The magnetization curve of a spin-(½, 1, ½) Heisenberg strip with three sites, three triangles and four squares per cell

Each cell n ∈ ℤ has spins aₙ, bₙ and cₙ of lengths ½, 1 and ½ (ħ = 1), and

H = H₀ − h Sᶻ_total, with H₀ = Σₙ [aₙ·bₙ + bₙ·cₙ − aₙ·cₙ − aₙ·aₙ₊₁ − cₙ·cₙ₊₁ + bₙ·aₙ₊₁ + cₙ·bₙ₊₁].

Bound M, the ground state's Sᶻ per cell, for h ≥ 0.

Bounds on energies, M and h are rounded outwards (lower ones down, upper ones up). Widths come from the printed bounds.

Let e(h) be the ground-state energy per cell. At h = 2.4, the translates of

K = a₂·b₂ + b₂·c₂ − a₂·c₂ − a₂·a₃ − c₁·c₂ + b₂·a₃ + c₁·b₂ − 1.2 aᶻ₂ − 1.2 aᶻ₃ − 2.4 bᶻ₂ − 1.2 cᶻ₁ − 1.2 cᶻ₂

add up to H. The lowest sectors of K begin at −4.130 for total Sᶻ = 0 (14 states), −4.7784 for 1 (11), −4.668 for 2 (5) and −3.55 for 3 (1). So e(2.4) ≥ −4.779.

Below, L ≤ e comes in the same way from clusters of up to ten spins, with optimized weights. These are separate certificates, which are not printed, and L(2.4) = −4.536 improves on the bound from K. A matrix-product state with ⟨H₀⟩ ≤ ε and magnetization m (both rounded safely) gives e ≤ U = ε − hm, rounded up. Reversing all spins shows that M ≥ 0 for h > 0. A ground state at h is a trial state at h′, so (h′ − h)M ≤ U(h) − L(h′), and the best h′ on each side gives the last column. A cluster certificate proves M = 2 for h > 4.001.

h | ε | m | U | L | proved M
0 | −3.4197 | 0 | −3.4197 | −3.519 | within ±0.23
0.4 | −3.3938 | 0.0872 | −3.4286 | −3.539 | 0 to 0.37
0.8 | −3.2973 | 0.2472 | −3.495 | −3.598 | 0 to 0.53
1.2 | −3.1237 | 0.4203 | −3.628 | −3.724 | 0.11 to 0.71
1.6 | −2.8665 | 0.6038 | −3.8325 | −3.914 | 0.29 to 0.88
2 | −2.5206 | 0.7959 | −4.1124 | −4.195 | 0.49 to 1.06
2.4 | −2.0819 | 0.9952 | −4.4703 | −4.536 | 0.69 to 1.24
2.8 | −1.5487 | 1.2002 | −4.9092 | −4.965 | 0.93 to 1.45
3.2 | −0.917 | 1.4107 | −5.4312 | −5.486 | 1.16 to 1.61
3.6 | −0.1524 | 1.6353 | −6.0394 | −6.074 | 1.38 to 1.78
4 | 1.25001 | 2 | −6.74999 | −6.75001 | 1.68 to 2
4.4 | 1.25 | 2 | −7.55 | −7.55 | 2

The trial magnetization rises at every step of this grid until it saturates.

At h = 2, the rows 1.6 and 2.4 give (−3.914 + 4.1124)/0.4 ≤ M ≤ (−4.1124 + 4.536)/0.4. That interval depends on the cluster (a run of sites in the order a₁, b₁, c₁, a₂, …) as follows.

best of up to three clusters of each length, by the sum of both L | L(1.6) | L(2.4) | M(2) | width, as a part of saturation | time
c₁…a₃ | −4.331 | −4.779 | 0 to 1.67 | 84% | 0.06 s
b₁…a₃ | −4.079 | −4.664 | 0.08 to 1.38 | 65% | 0.08 s
b₁…b₃ | −3.966 | −4.574 | 0.36 to 1.16 | 40% | 0.4 s
c₁…a₄ | −3.962 | −4.572 | 0.37 to 1.15 | 39% | 0.6 s
b₁…a₄ | −3.931 | −4.556 | 0.45 to 1.11 | 33% | 3 s
first table (up to 10 spins) | −3.914 | −4.536 | 0.49 to 1.06 | 29% | 7 s

The rounded table can't prove an exactly flat plateau, but it limits how wide one can be. A state of magnetization M has ⟨H₀⟩ ≥ L + hM for every row of the first table. To be a ground state it must lie at or below every trial energy, which is possible only between the fields listed here for chosen values of M.

M | ⟨H₀⟩ ≥ | lowest h | highest h
0 | −3.519 | 0 | (−3.2973 + 3.519)/0.2472 ≤ 0.90
1 | −2.136 | (−2.136 + 2.5206)/(1 − 0.7959) ≥ 1.88 | (−1.5487 + 2.136)/(1.2002 − 1) ≤ 2.94